Is there a complete gap above band 4 of a simple cubic lattice with space group Pa3̄?

An atom in the infinite continuum has H = −∇² + V with

V = 5 cos x cos y cos z − 0.8 [cos(2x + y) − cos(2x − y) + cyclic].

Lengths are in units of a/2π and energies of (2πħ/a)²/2m, for a cube of side a. Reciprocal vectors G = (h, j, l) have integer entries, and |G|² = h² + j² + l². Bound Δ = min E₅(k) − max E₄(k), over the whole Brillouin zone of the primitive cell. “+ cyclic” adds the two images, under x → y → z → x, of all the terms before it in its sum.

Bounds are rounded outwards (lower ones down, upper ones up), and squared distances are rounded up. Percentages and bounds on Δ come from the printed numbers, unless marked “before rounding” or “by slope”.

Term by term V ≥ −(5×1 + 0.8×6) = −9.8, and subdividing the cell proves V ≥ v = −5.34. Treated as separate oscillators (uncertified), the wells give no gap above band 4, to the digits shown.

well at (in units of π) | per primitive cell | V | curvatures κ | quanta √(2κ) | lowest level
(0.81, 0.81, 0.81) | 8 | −5.34 | 2.34, 9.28, 9.28 | 2.16, 4.31, 4.31 | 0.05

Symmetry and time reversal leave 1/24 of the zone, a polyhedron with corners Γ = (0, 0, 0), X = (1/2, 0, 0), M = (1/2, 1/2, 0), M′ = (1/2, 0, 1/2) and R = (1/2, 1/2, 1/2), where |k|² ≤ 3/4. Plane waves up to a cutoff give upper bounds. On the rest H(k) ≥ d(G) = (|G| − |k|max)² − 5.34. If every d exceeds 0, subtracting Σ V|G⟩⟨G|V/(d) over them (Schur) gives a lower matrix, whose levels below 0 are lower bounds at every k. Where a coarse search puts the edges, the two matrices give:

G² up to | waves | least d | E₄ at X | E₅ at Γ
3 | 27 | (√4 − 0.866)² − 5.34 ≈ −4.1 | ≤ −0.378, no lower bound | ≤ 0.720, no lower bound
6 | 81 | (√8 − 0.866)² − 5.34 ≈ −1.5 | ≤ −0.892, no lower bound | ≤ 0.013, no lower bound
10 | 147 | (√11 − 0.866)² − 5.34 ≈ 0.7 | [−1.611, −1.038] | [−1.464, −0.109]
16 | 257 | (√17 − 0.866)² − 5.34 ≈ 5.3 | [−1.111, −1.086] | [−0.187, −0.150]
22 | 461 | (√24 − 0.866)² − 5.34 ≈ 10.9 | [−1.0963, −1.0943] | [−0.1633, −0.1622]

With 461 waves, the symmetry points and corners show that Δ ≤ −0.162 + 1.097 = 0.935:

k | levels for V = 0 | lower bands, roughly | E₄ | E₅
Γ | 0, 1 (×6) | −1.37, −1.10, −1.10 | [−1.098, −1.096] | [−0.164, −0.162]
X | 1/4 (×2), 5/4 (×8) | −1.25, −1.25, −1.09 | [−1.097, −1.094] | [−0.120, −0.116]
M | 1/2 (×4), 3/2 (×8) | −1.18, −1.18, −1.18 | [−1.178, −1.175] | [−0.078, −0.075]
R | 3/4 (×8) | −1.17, −1.17, −1.17 | [−1.172, −1.168] | [−0.124, −0.119]

In between, use that H(k) − |k|² is affine in k. Cut the domain into eight cells and freeze the four lowest states of each centre. Their top Ritz value is at least E₄ and convex in k, so the corners prove E₄ ≤ −0.974:

corners (worst 6 cells) | top Ritz value there
(1/4, 0, 1/4), X, M′, (1/4, 1/4, 1/4) | −1.080, −0.974, −1.060, −1.062
(1/4, 1/4, 0), X, M, (1/4, 1/4, 1/4) | −1.080, −0.974, −1.060, −1.062
Γ, X, (1/4, 0, 1/4), (1/4, 1/4, 1/4) | −0.980, −0.997, −1.077, −1.068
Γ, X, (1/4, 1/4, 0), (1/4, 1/4, 1/4) | −0.980, −0.997, −1.077, −1.068
(1/4, 1/4, 1/4), X, M, (1/2, 1/4, 1/4) | −1.068, −0.984, −1.062, −1.108
(1/4, 1/4, 1/4), X, M′, (1/2, 1/4, 1/4) | −1.068, −0.984, −1.062, −1.108

For E₅, cut the domain afresh, and in each cell add to the lower matrix a large multiple of the projector on the centre's four lowest states. That has rank four, so the least eigenvalue μ is still at most E₅. For any point c, μ − |k − c|² is concave in k, so its least value at the corners bounds the whole cell. With rounded entries this gives E₅ ≥ −0.269:

corners (worst 6 cells) | μ there | c | squared distance to c | least difference
Γ, X, (1/4, 0, 1/4), (1/4, 1/4, 1/4) | −0.233, −0.161, −0.143, −0.158 | (0.18, 0.02, 0.02) | 0.034, 0.104, 0.059, 0.111 | −0.269
Γ, X, (1/4, 1/4, 0), (1/4, 1/4, 1/4) | −0.233, −0.164, −0.150, −0.153 | (0.18, 0.02, 0.02) | 0.034, 0.104, 0.059, 0.111 | −0.268
(1/4, 1/4, 1/4), (1/2, 1/4, 1/4), M, R | −0.153, −0.128, −0.142, −0.198 | (0.45, 0.45, 0.31) | 0.084, 0.047, 0.102, 0.042 | −0.244
(1/4, 1/4, 1/4), (1/2, 1/4, 1/4), M′, R | −0.151, −0.125, −0.142, −0.198 | (0.46, 0.31, 0.46) | 0.092, 0.050, 0.100, 0.040 | −0.243
(1/4, 1/4, 0), X, M, (1/4, 1/4, 1/4) | −0.143, −0.176, −0.145, −0.161 | (0.44, 0.22, 0.06) | 0.041, 0.056, 0.086, 0.074 | −0.235
(1/4, 1/4, 1/4), X, M, (1/2, 1/4, 1/4) | −0.162, −0.174, −0.144, −0.124 | (0.43, 0.22, 0.07) | 0.066, 0.059, 0.089, 0.039 | −0.233

Conversely, E₄ ≥ −1.0963 at X and E₅ ≤ −0.1622 at Γ, so Δ ≤ 0.9341. The slack is the distance to that, as a share of its size. Now bisect the worst cell repeatedly, each half keeping its parent's bound if that is better. Here the corner values and distances aren't rounded. For comparison, the last column uses only that √(E + 5.34) has slope at most 1 in k, with at least as many cells.

cells | max E₄ ≤ | min E₅ ≥ | Δ ≥ | slack | time | Δ ≥, by slope
2 + 2 | −0.842 | −0.494 | 0.348 | 63% | 0.4 s | −3.066
8 + 8 | −0.974 | −0.266 | 0.708 | 24% | 1.9 s | −1.530
40 + 40 | −1.060 | −0.184 | 0.876 | 6.2% | 10 s | −0.629
200 + 200 | −1.087 | −0.164 | 0.923 | 1.2% | 45 s | −0.012
800 + 200 | −1.0935 | −0.1634 | 0.9301 | 0.43% | 69 s | 0.381

So 0.9301 ≤ Δ ≤ 0.9341, and the gap is complete. Before rounding, the cutoff's uncertainty in the two levels behind the upper bound makes up 80% of this interval. The cells that could still hold the edges are too spread out to locate them.

The same proof at other depths gives:

V scaled by | max E₄ | min E₅ | Δ
0.25 | [0.839, 0.842] | [0.816, 0.817] | [−0.026, −0.022]
0.5 | [0.287, 0.295] | [0.697, 0.700] | [0.402, 0.413]
0.75 | [−0.366, −0.359] | [0.354, 0.356] | [0.713, 0.722]
1 | [−1.0963, −1.0935] | [−0.1634, −0.1622] | [0.9301, 0.9341]

The gap opens between 0.25 and 0.5 times this depth.